N-representability conditions along a potential curve: starting from two C–C π bonds and one C–C σ bond of 1,4-pentadiene

We compare three geometries.
A. 1,4-pentadiene (C₅H₈, SMILES C=CCC=C, with its heavy atoms numbered from the left). Bond lengths in Å: C1–C2, C4–C5 1.32; C3–C4 1.50.
B. 1,4-pentadiene, with its C3–C4 bond stretched from 1.50 to 2.65 Å. Bond lengths in Å: C1–C2, C4–C5 1.32.
C. 1,4-pentadiene, with its C3–C4 bond stretched from 1.50 to 3.15 Å. Bond lengths in Å: C1–C2, C4–C5 1.32.

We keep 6 electrons in 6 atom-centred combinations of RHF/6-31G orbitals, and freeze the other 32. They are 1 = sp(C3→C4), 2 = sp(C4→C3), 3 = p(C1), 4 = p(C2), 5 = p(C4), 6 = p(C5). At C, 1 = p(C3→C4).

H = Σ h_pq E_pq + ½ Σ (pq|rs)(E_pq E_rs − δ_qr E_ps), where E_pq = a_p†a_q + b_p†b_q, and a and b annihilate up and down electrons. Our bounds are for this finite model, defined by these rounded integrals, with h_pq = h_qp, (pq|rs) = (qp|rs) = (rs|pq) and all others zero. Repulsion integrals under 3 were replaced by their mean field. All energies are in millihartree. H leaves out the nuclear repulsion and the frozen electrons' energy, which change with the geometry, so only the gaps can be compared between geometries. Each integral is given at A/B/C.
h11 = −1991/−1517/−1404, h22 = −2189/−1799/−1704, h33 = −1305/−1214/−1183, h44 = −1559/−1389/−1339, h55 = −1976/−1677/−1611, h66 = −1493/−1366/−1332, h12 = −487/−77/−39, h13 = −8/−10/−11, h14 = 79/86/87, h15 = 9/−1/0, h16 = 1/0/0, h23 = −8/1/2, h24 = 1/−1/−2, h25 = 24/9/6, h34 = −144/−147/−147, h35 = 0/1/0, h45 = −17/−6/−3, h46 = 1/1/0, h56 = −129/−133/−133
(11|11) = 798/607/579, (11|22) = 499/285/235, (11|33) = 195/191/190, (11|44) = 301/290/289, (11|55) = 372/229/193, (11|66) = 229/166/149, (22|22) = 820/631/603, (22|33) = 159/128/118, (22|44) = 232/172/152, (22|55) = 618/539/527, (22|66) = 315/299/296, (33|33) = 602/603/602, (33|44) = 332/332/331, (33|55) = 150/118/108, (33|66) = 122/100/92, (44|44) = 625/627/627, (44|55) = 213/152/134, (44|66) = 150/117/106, (55|55) = 621/615/615, (55|66) = 332/330/329, (66|66) = 599/608/608
(12|12) = 14/8/6, (14|14) = 0/3/3, (25|25) = 68/47/44, (34|34) = 6/6/6, (56|56) = 6/6/6
(11|12) = 14/−11/−13, (11|13) = 3/−3/−4, (11|14) = 11/7/7, (11|15) = −3/0/0, (11|34) = −5/−4/−4, (11|56) = −8/0/0, (22|12) = 18/−8/−10, (22|13) = 0/3/4, (22|14) = 5/0/0, (22|23) = 0/−4/−5, (22|24) = 3/0/0, (22|34) = −3/0/0, (22|45) = −5/0/0, (22|56) = −21/−14/−13, (33|13) = 0/−3/−4, (33|14) = 0/3/3, (33|15) = −3/0/0, (33|23) = 0/−4/−4, (33|25) = −7/−4/−3, (33|34) = −12/−12/−11, (44|12) = 0/−3/−3, (44|13) = 0/−3/−4, (44|14) = 0/6/7, (44|15) = −5/0/0, (44|24) = −3/0/0, (44|25) = −14/−6/−4, (44|34) = −14/−13/−13, (44|45) = −4/0/0, (55|12) = 0/−13/−14, (55|13) = 0/3/4, (55|23) = 0/−4/−5, (55|45) = −5/0/0, (55|56) = −14/−13/−12, (66|12) = 0/−6/−7, (66|13) = 0/3/4, (66|56) = −12/−13/−13
(15|25) = 3/0/0, (25|26) = −6/−4/−3

We want one set of conditions that bounds the energy E of the lowest singlet well at all three geometries. Which are needed where? The variational 2-RDM (two-electron reduced density matrix) lower bound, or bootstrap, is a semidefinite program. Its unknowns are the one- and two-body moments (expectation values), and it minimizes ⟨H⟩ under conditions that the true state meets. The moments that it finds, the minimizer, need not be those of any state. They can be taken real, and averaged over spin rotations. We start with the sum rules ⟨N⟩ = 6, ⟨E_pq N⟩ = 6⟨E_pq⟩ and ⟨S²⟩ = 0, and with ⟨O†O⟩ ≥ 0 for every O that removes two electrons (the P condition), adds two (Q) or moves one (G). At each step we try further conditions, going on to larger ones, up to a limit, if none gains much. We shortlist them by their results, and from that list keep the cheapest that lowers the largest gap at least half as much as the best.

For orbital 1, say, α1 = a1†a1, β1 = b1†b1, α1′ = 1 − α1, n1 = E11, m1 = 2 − n1, S1 is its spin, and s1 projects on single occupation. Numbers are computed in floating point unless they are called proved. Proved bounds are rounded outwards. Unproved energies and gains can be off by 1 in their last digit, as we round them so that they add up. Working uses the printed numbers, an expectation value given without working uses the unrounded moments, and a 0 may be a small number rounded.

The upper bounds come from trial states. Their main configurations are given as the number of electrons in each orbital, with their weights rounded down.
At A, the lowest singlet eigenvector is at −7563.792, with 111111 27.2%, 021111 9.8%, 201111 9.7%, 111102 6.7%, 112011 6.6%, 111120 5.5%.
At B, the lowest singlet eigenvector is at −6076.854, with 111111 36.9%, 112011 8.6%, 111102 8.1%, 110211 7.2%, 111120 7.1%, 021111 5.3%.
At C, the lowest singlet eigenvector is at −5834.403, with 111111 40.3%, 112011 9.1%, 111102 8.7%, 110211 7.9%, 111120 7.7%, 021111 3.3%.

Step 1. P, Q and G leave gaps of 2.212, 5.143 and 5.674.

We look at A. We show a few of the moments, rounded, in units of 10⁻⁴. We mostly pick ones that differ a lot from the trial state's, or that a test below depends on.
moment | meaning | trial state | minimizer
S1·S2 | spin correlation of sp(C3→C4) and sp(C4→C3) | −4278 | −4324
S1·S3 | spin correlation of sp(C3→C4) and p(C1) | 35 | 86
S1·S4 | spin correlation of sp(C3→C4) and p(C2) | −81 | −141
S2·S4 | spin correlation of sp(C4→C3) and p(C2) | 42 | 96
S2·S5 | spin correlation of sp(C4→C3) and p(C4) | 185 | 236
E41 | an electron from sp(C3→C4) to p(C2) | −1174 | −1213
E54 | an electron from p(C2) to p(C4) | 490 | 536
Against the trial state, the minimizer changes the terms of H that move no electrons by −3.70. Among the others, it saves most on moving an electron from sp(C3→C4) to p(C2) (−0.70), then an electron from p(C2) to p(C4) (−0.27).

To find the numbered tests, we scan thousands of simple inequalities at the minimizer, and pick a few that it breaks, favouring short ones with a large estimated gain.

Erdahl's T1 condition is ⟨O†O + OO†⟩ ≥ 0 for any sum O of products of three annihilators. The three-body terms cancel.
(1) This tests the amplitude for moving an electron from sp(C4→C3) to p(C2) with the T1 operators u = a1a2b5, v = a1a4b5 and w = a1b2a5, writing (u,v) for ⟨u†v + vu†⟩.
(u,u) = ⟨α1α2β5 + α1′α2′β5′⟩ = ⟨1 − α1 − α2 − β5 + α1α2 + α1β5 + α2β5⟩ = 10000 − 4967 − 5019 − 4845 + 30 + 2538 + 2289 = 26
(v,v) = ⟨α1α4β5 + α1′α4′β5′⟩ = ⟨1 − α1 − α4 − β5 + α1α4 + α1β5 + α4β5⟩ = 10000 − 4967 − 4865 − 4845 + 2330 + 2538 + 2345 = 2536
(w,w) = ⟨α1β2α5 + α1′β2′α5′⟩ = ⟨1 − α1 − β2 − α5 + α1β2 + α1α5 + β2α5⟩ = 10000 − 4967 − 5019 − 4845 + 2913 + 2384 + 2289 = 2755
(u,v) = ⟨−a4†a2 + a4†a2α1 + a4†a2β5⟩ = −(−63) + 260 + (−67) = 256
(u,w) = ⟨−a2†b5†b2a5⟩ = 157
(v,w) = ⟨−a4†b5†b2a5⟩ = 2
For O = 20u − 2v − w, (O,O) = 400(26) + 4(2536) + 2755 − 80(256) − 40(157) + 4(2) = −3453, which is impossible. The trial state gives 1619.

We look at B.
moment | meaning | trial state | minimizer
S1·S4 | spin correlation of sp(C3→C4) and p(C2) | −612 | −833
S2·S3 | spin correlation of sp(C4→C3) and p(C1) | −779 | −963
S2·S5 | spin correlation of sp(C4→C3) and p(C4) | 535 | 655
S5·S6 | spin correlation of p(C4) and p(C5) | −5182 | −5307
E41 | an electron from sp(C3→C4) to p(C2) | −2597 | −2753
Against the trial state, the minimizer changes the terms of H that move no electrons by −7.29. Among the others, it saves most on moving an electron from sp(C3→C4) to p(C2) (−2.98).

(2) This tests the amplitude for moving two electrons from sp(C3→C4) and p(C4) to sp(C4→C3) and p(C5) with the T1 operators u = b2a5a6, v = a1a5b5 and w = a2a5b6.
(u,u) = ⟨β2α5α6 + β2′α5′α6′⟩ = ⟨1 − β2 − α5 − α6 + β2α5 + β2α6 + α5α6⟩ = 12
(v,v) = ⟨α1α5β5 + α1′α5′β5′⟩ = ⟨1 − α1 − α5 − β5 + α1α5 + α1β5 + α5β5⟩ = 1576
(w,w) = ⟨α2α5β6 + α2′α5′β6′⟩ = ⟨1 − α2 − α5 − β6 + α2α5 + α2β6 + α5β6⟩ = 3987
(u,v) = ⟨−a6†b2†b5a1⟩ = −139
(u,w) = ⟨−a2†b6†b2a6⟩ = −455
(v,w) = ⟨a2†b6†b5a1⟩ = 2073
For O = 5u − v + w, (O,O) = 25(12) + 1576 + 3987 − 10(−139) + 10(−455) − 2(2073) = −1443, which is impossible. The trial state gives 159.

We look at C.
moment | meaning | trial state | minimizer
S1·S4 | spin correlation of p(C3→C4) and p(C2) | −890 | −1145
S2·S3 | spin correlation of sp(C4→C3) and p(C1) | −1142 | −1359
S2·S5 | spin correlation of sp(C4→C3) and p(C4) | 647 | 798
S5·S6 | spin correlation of p(C4) and p(C5) | −5187 | −5324
E41 | an electron from p(C3→C4) to p(C2) | −3000 | −3185
Against the trial state, the minimizer changes the terms of H that move no electrons by −7.33. Among the others, it saves most on moving an electron from p(C3→C4) to p(C2) (−3.58).

(3) W = 8 S5·S6 + 3 S2·S6 vanishes unless p(C5) has an unpaired electron. If only orbital 5 has one too, W ≥ −6, and if only 2 has, W ≥ −9/4. If both have, W is 11/4 in the quartet and −25/4 or ¾ in the doublets. So W ≥ −(25/4) s6.
⟨(25/4) s6 + 8 S5·S6 + 3 S2·S6⟩ = (25/4)(7139) + 8(−5324) + 3(−847) ≈ −514, which is impossible. The trial state gives 368. Mixing in 514/882 ≈ 58% of the trial state would repair it, so alone it can close at most that much of the gap.

(4) This tests the spins and occupations of sp(C4→C3), p(C4) and p(C5) with the T1 operators u = b2a5a6, v = a2a5b6 and w = a1a6b6.
(u,u) = ⟨β2α5α6 + β2′α5′α6′⟩ = ⟨1 − β2 − α5 − α6 + β2α5 + β2α6 + α5α6⟩ = 24
(v,v) = ⟨α2α5β6 + α2′α5′β6′⟩ = ⟨1 − α2 − α5 − β6 + α2α5 + α2β6 + α5β6⟩ = 4105
(w,w) = ⟨α1α6β6 + α1′α6′β6′⟩ = ⟨1 − α1 − α6 − β6 + α1α6 + α1β6 + α6β6⟩ = 1344
(u,v) = ⟨−a2†b6†b2a6⟩ = −565
(u,w) = ⟨a1†b6†b2a5⟩ = −111
(v,w) = ⟨a1†a6†a5a2⟩ = 1319
For O = 12u + 2v − w, (O,O) = 144(24) + 4(4105) + 1344 + 48(−565) − 24(−111) − 4(1319) = −8512, which is impossible. The trial state gives 263.

T2 is like T1, but for products of a creator followed by two annihilators. T2′ extends T2 by letting each of its two squares add its own single annihilators, on any of the same orbitals, to O. Braces limit O to some orbitals. Three sets in braces give the orbitals for each of O's three factors. We can ask that a few orbitals have a positive reduced density matrix, with only the electron numbers and spins that the other orbitals can complete. Its higher moments are new unknowns, shared with any other condition on those orbitals.
A condition's cost is its number of Lagrange multipliers: one for an equation or inequality, and r(r + 1)/2 for each spin block with r rows, which makes 2034 for P, Q and G. Its gain is the rise in the bound when we add it and solve again.
To search for good orbitals for a type of condition, we estimate the gains of many choices at one geometry, solve with up to three of the most promising, and list the best at that geometry. Other candidates may just take the orbitals of a numbered test. In all we solve with 15 conditions, and list 12.
condition | cost | gain at A | gain at B | gain at C | largest gap
(2) alone | 1 | 0.024 | 1.029 | 0.827 | 4.847
(4) alone | 1 | 0.000 | 0.789 | 0.757 | 4.917
(3) alone | 1 | 0.000 | 0.100 | 0.494 | 5.180
(1) with any coefficients | 6 | 0.311 | 0.002 | 0.000 | 5.674
T1 on {1}{5}{2,4} | 13 | 0.321 | 0.052 | 0.000 | 5.674
density matrix of {1,2} | 15 | 0.000 | 0.000 | 0.019 | 5.655
T2′ on {2}†{5}{6} | 37 | 0.011 | 0.534 | 0.606 | 5.068
density matrix of {2,5,6} | 105 | 0.381 | 2.055 | 2.255 | 3.419
density matrices of {1,5,6} and {2,5,6} | 210 | 0.451 | 2.064 | 2.262 | 3.412
T1 on {1,2,5,6} | 220 | 0.513 | 1.969 | 2.110 | 3.564
T2′ on {2,4,6}†{5}{2,6} | 231 | 0.200 | 1.277 | 1.605 | 4.069
T1 on {5,6}{1,2,6}{4,5,6} | 259 | 0.650 | 2.015 | 2.344 | 3.330
We keep the density matrix of {2,5,6}, and the gaps become 1.831, 3.088 and 3.419.

Step 2. The largest gap is at C.
moment | meaning | trial state | minimizer
S1·S4 | spin correlation of p(C3→C4) and p(C2) | −890 | −1072
S3·S6 | spin correlation of p(C1) and p(C5) | 125 | 230
E41 | an electron from p(C3→C4) to p(C2) | −3000 | −3144
E21m1 | an electron from p(C3→C4) to sp(C4→C3), times holes in p(C3→C4) | 3446 | 3412
E12E41 | electrons from sp(C4→C3) to p(C3→C4) and from p(C3→C4) to p(C2) | −2006 | −2630

(5) This tests the amplitude for moving an electron from sp(C4→C3) to p(C2) with the T1 operators u = a1a2b2, v = a1b1a2 and w = b1a2a4.
(u,u) = ⟨α1α2β2 + α1′α2′β2′⟩ = ⟨1 − α1 − α2 − β2 + α1α2 + α1β2 + α2β2⟩ = 94
(v,v) = ⟨α1β1α2 + α1′β1′α2′⟩ = ⟨1 − α1 − β1 − α2 + α1β1 + α1α2 + β1α2⟩ = 282
(w,w) = ⟨β1α2α4 + β1′α2′α4′⟩ = ⟨1 − β1 − α2 − α4 + β1α2 + β1α4 + α2α4⟩ = 4611
(u,v) = ⟨b2†b1 − b2†b1α1 − b2†b1α2⟩ = −64
(u,w) = ⟨−a4†b1†b2a1⟩ = 726
(v,w) = ⟨−a4†a1 + a4†a1β1 + a4†a1α2⟩ = −63
For O = 7u + v − w, (O,O) = 49(94) + 282 + 4611 + 14(−64) − 14(726) − 2(−63) = −1435, which is impossible. The trial state gives 493.

We solve with 16 conditions, and list 7.
condition | cost | gain at A | gain at B | gain at C | largest gap
(5) with any coefficients | 6 | 0.000 | 0.201 | 0.373 | 3.046
T1 on {1,2,4} | 37 | 0.025 | 0.351 | 0.532 | 2.887
density matrix of {1,3,4} | 105 | 0.009 | 0.835 | 1.329 | 2.253
density matrices of {1,2,4} and {1,3,4} | 210 | 0.067 | 1.215 | 1.828 | 1.873
T1 on {1,2,4,5} | 220 | 0.364 | 0.386 | 0.564 | 2.855
T1 on {1,2,3,4} | 220 | 0.138 | 1.684 | 2.206 | 1.693
T2′ on {2}†{1,4}{1,2,3,4} | 225 | 0.000 | 0.260 | 0.507 | 2.912
We keep the density matrix of {1,3,4}, and the gaps become 1.822, 2.253 and 2.090.

Step 3. The largest gap is at B.
moment | meaning | trial state | minimizer
S2·S4 | spin correlation of sp(C4→C3) and p(C2) | 391 | 507
S2·S6 | spin correlation of sp(C4→C3) and p(C5) | −615 | −701
S3·S5 | spin correlation of p(C1) and p(C4) | −97 | −176
E41 | an electron from sp(C3→C4) to p(C2) | −2597 | −2686
E62E46 | electrons from sp(C4→C3) to p(C5) and from p(C5) to p(C2) | −23 | 364

(6) This tests the amplitude for moving an electron from sp(C4→C3) to p(C2) with the T1 operators u = a2a5a6 and v = a4a5a6.
(u,u) = ⟨α2α5α6 + α2′α5′α6′⟩ = ⟨1 − α2 − α5 − α6 + α2α5 + α2α6 + α5α6⟩ = 10000 − 5202 − 4892 − 5110 + 2667 + 2499 + 38 = 0
(v,v) = ⟨α4α5α6 + α4′α5′α6′⟩ = ⟨1 − α4 − α5 − α6 + α4α5 + α4α6 + α5α6⟩ = 10000 − 4868 − 4892 − 5110 + 2381 + 2475 + 38 = 24
(u,v) = ⟨−a4†a2 + a4†a2α5 + a4†a2α6⟩ = −21 + 15 + (−40) = −46
For O = u + v, (O,O) = 0 + 24 + 2(−46) = −68, which is impossible. The trial state gives 28.

Doublet or quartet limits O to that spin.
We solve with 19 conditions, and list 10.
condition | cost | gain at A | gain at B | gain at C | largest gap
T1 on {1,2,4} | 37 | 0.023 | 0.146 | 0.188 | 2.107
density matrix of {1,2,4} | 105 | 0.058 | 0.380 | 0.499 | 1.873
density matrices of {1,2,3} and {1,2,4} | 210 | 0.123 | 0.437 | 0.630 | 1.816
T1 on {2,4,5,6} | 220 | 0.180 | 0.346 | 0.242 | 1.907
T1 on {1,2,3,4} | 220 | 0.129 | 0.883 | 0.911 | 1.693
T2′ on {1,2,3,4}†{2}{1,2} | 220 | 0.000 | 0.009 | 0.131 | 2.244
T2 on {1,2,3,4}†{5}{4,5,6} | 246 | 0.267 | 0.575 | 0.587 | 1.678
T2′ on {1,2,4,5}†{5}{5,6} | 263 | 0.034 | 0.196 | 0.146 | 2.057
quartet T2 on {1,2,4,6}†{1,5,6}{2,5,6} | 300 | 0.081 | 0.281 | 0.208 | 1.972
T2 on {1,2,3,4}†{4,5}{5,6} | 484 | 0.294 | 0.581 | 0.594 | 1.672
We keep the density matrix of {1,2,4}, and the gaps become 1.764, 1.873 and 1.591.

Step 4. The largest gap is at B.
moment | meaning | trial state | minimizer
S2·S6 | spin correlation of sp(C4→C3) and p(C5) | −615 | −696
S3·S5 | spin correlation of p(C1) and p(C4) | −97 | −187
E41 | an electron from sp(C3→C4) to p(C2) | −2597 | −2661
E52² | a pair from sp(C4→C3) to p(C4) | −48 | −111
E62E46 | electrons from sp(C4→C3) to p(C5) and from p(C5) to p(C2) | −23 | 292

(7) This tests the amplitude for moving an electron from sp(C4→C3) to p(C2) with the T1 operators u = a2a5a6, v = a4a5a6 and w = a1a2a5.
(u,u) = ⟨α2α5α6 + α2′α5′α6′⟩ = ⟨1 − α2 − α5 − α6 + α2α5 + α2α6 + α5α6⟩ = 0
(v,v) = ⟨α4α5α6 + α4′α5′α6′⟩ = ⟨1 − α4 − α5 − α6 + α4α5 + α4α6 + α5α6⟩ = 36
(w,w) = ⟨α1α2α5 + α1′α2′α5′⟩ = ⟨1 − α1 − α2 − α5 + α1α2 + α1α5 + α2α5⟩ = 179
(u,v) = ⟨−a4†a2 + a4†a2α5 + a4†a2α6⟩ = −29
(u,w) = ⟨−a6†a1 + a6†a1α2 + a6†a1α5⟩ = 1
(v,w) = ⟨−a4†a6†a2a1⟩ = −40
For O = 12u + 7v + w, (O,O) = 144(0) + 49(36) + 179 + 168(−29) + 24(1) + 14(−40) = −3465, which is impossible. The trial state gives 1495.

We solve with 18 conditions, and list 10.
condition | cost | gain at A | gain at B | gain at C | largest gap
(7) with any coefficients | 6 | 0.000 | 0.105 | 0.044 | 1.768
T1 on {5}{1,6}{2,4} | 46 | 0.121 | 0.115 | 0.047 | 1.758
T1 on {1,2,3,4} | 220 | 0.094 | 0.568 | 0.451 | 1.670
density matrices of {1,2,3}, {1,5,6} and {2,3,4} | 315 | 0.198 | 0.139 | 0.188 | 1.734
T2 on {1,2,4}†{5,6}{4,5,6} | 345 | 0.331 | 0.359 | 0.273 | 1.514
density matrices of {1,2,3}, {1,5,6}, {2,3,4} and {4,5,6} | 420 | 0.572 | 0.209 | 0.239 | 1.664
T2 on {1,2,4,5}†{5}{2,4,5,6} | 484 | 0.279 | 0.258 | 0.187 | 1.615
T1 on {2,5,6}{1,2,5,6}{2,4,5,6} | 583 | 1.072 | 0.553 | 0.385 | 1.320
T1 on {1,2,3,4,6} | 875 | 0.395 | 0.740 | 0.554 | 1.369
T2 on {1,2,4,5}†{5,6}{1,2,6} | 1200 | 0.424 | 0.313 | 0.223 | 1.560
We keep T2 on {1,2,4}†{5,6}{4,5,6}, and the gaps become 1.433, 1.514 and 1.318.

Step 5. The largest gap is at B.
moment | meaning | trial state | minimizer
S1·S4 | spin correlation of sp(C3→C4) and p(C2) | −612 | −678
S3·S5 | spin correlation of p(C1) and p(C4) | −97 | −144
S4·S5 | spin correlation of p(C2) and p(C4) | 51 | 14
E41 | an electron from sp(C3→C4) to p(C2) | −2597 | −2653
E54 | an electron from p(C2) to p(C4) | 103 | 331

We solve with 17 conditions, and list 8.
condition | cost | gain at A | gain at B | gain at C | largest gap
density matrix of {1,2,5} | 105 | 0.424 | 0.114 | 0.167 | 1.400
density matrices of {1,2,3}, {1,2,5}, {1,2,6} and {2,3,4} | 420 | 0.542 | 0.201 | 0.232 | 1.313
density matrix of {1,2,4,5} | 860 | 0.967 | 0.936 | 0.843 | 0.578
T1 on {1,2,4,5,6} | 875 | 0.840 | 0.215 | 0.120 | 1.299
T1 on {1,2,3,4,5} | 875 | 0.470 | 0.452 | 0.328 | 1.062
all of T1 | 2695 | 1.131 | 0.771 | 0.665 | 0.743
quartet T2 on {1,2,3,5,6}†{1,3,4,5,6}{2,3,4,5,6} | 2850 | 1.029 | 0.681 | 0.522 | 0.833
T2′ on {1,2,3,4} | 2928 | 0.162 | 0.376 | 0.302 | 1.271
We keep the density matrix of {1,2,4,5}, and the gaps become 0.466, 0.578 and 0.475.

The non-parallelity error, the largest gap less the smallest, has gone from 3.462 to 0.112. For comparison, P, Q and G would leave 0.304, 0.887 and 0.839 with all of T1 at a cost of 2695, or 0.023, 0.177 and 0.151 with all of T2′ at a cost of 30201.

For the conditions that we kept, the Lagrange multipliers write H as a constant plus terms with nonnegative expectation values (a sum-of-squares certificate, too long to print). Rounding them and the trial states, checking in exact arithmetic and rounding the result outwards proves −7564.259 ≤ E(A) ≤ −7563.792, −6077.433 ≤ E(B) ≤ −6076.854 and −5834.878 ≤ E(C) ≤ −5834.403.
Evaluating the certificate in the trial state shows where the remaining gap at B is, rounded so as to add up: 0.021 in P, 0.017 in Q, 0.349 in G, 0.059 in the density matrix of {2,5,6}, 0.037 in the density matrix of {1,3,4}, 0.002 in the density matrix of {1,2,4}, 0.010 in T2 on {1,2,4}†{5,6}{4,5,6} and 0.083 in the density matrix of {1,2,4,5}.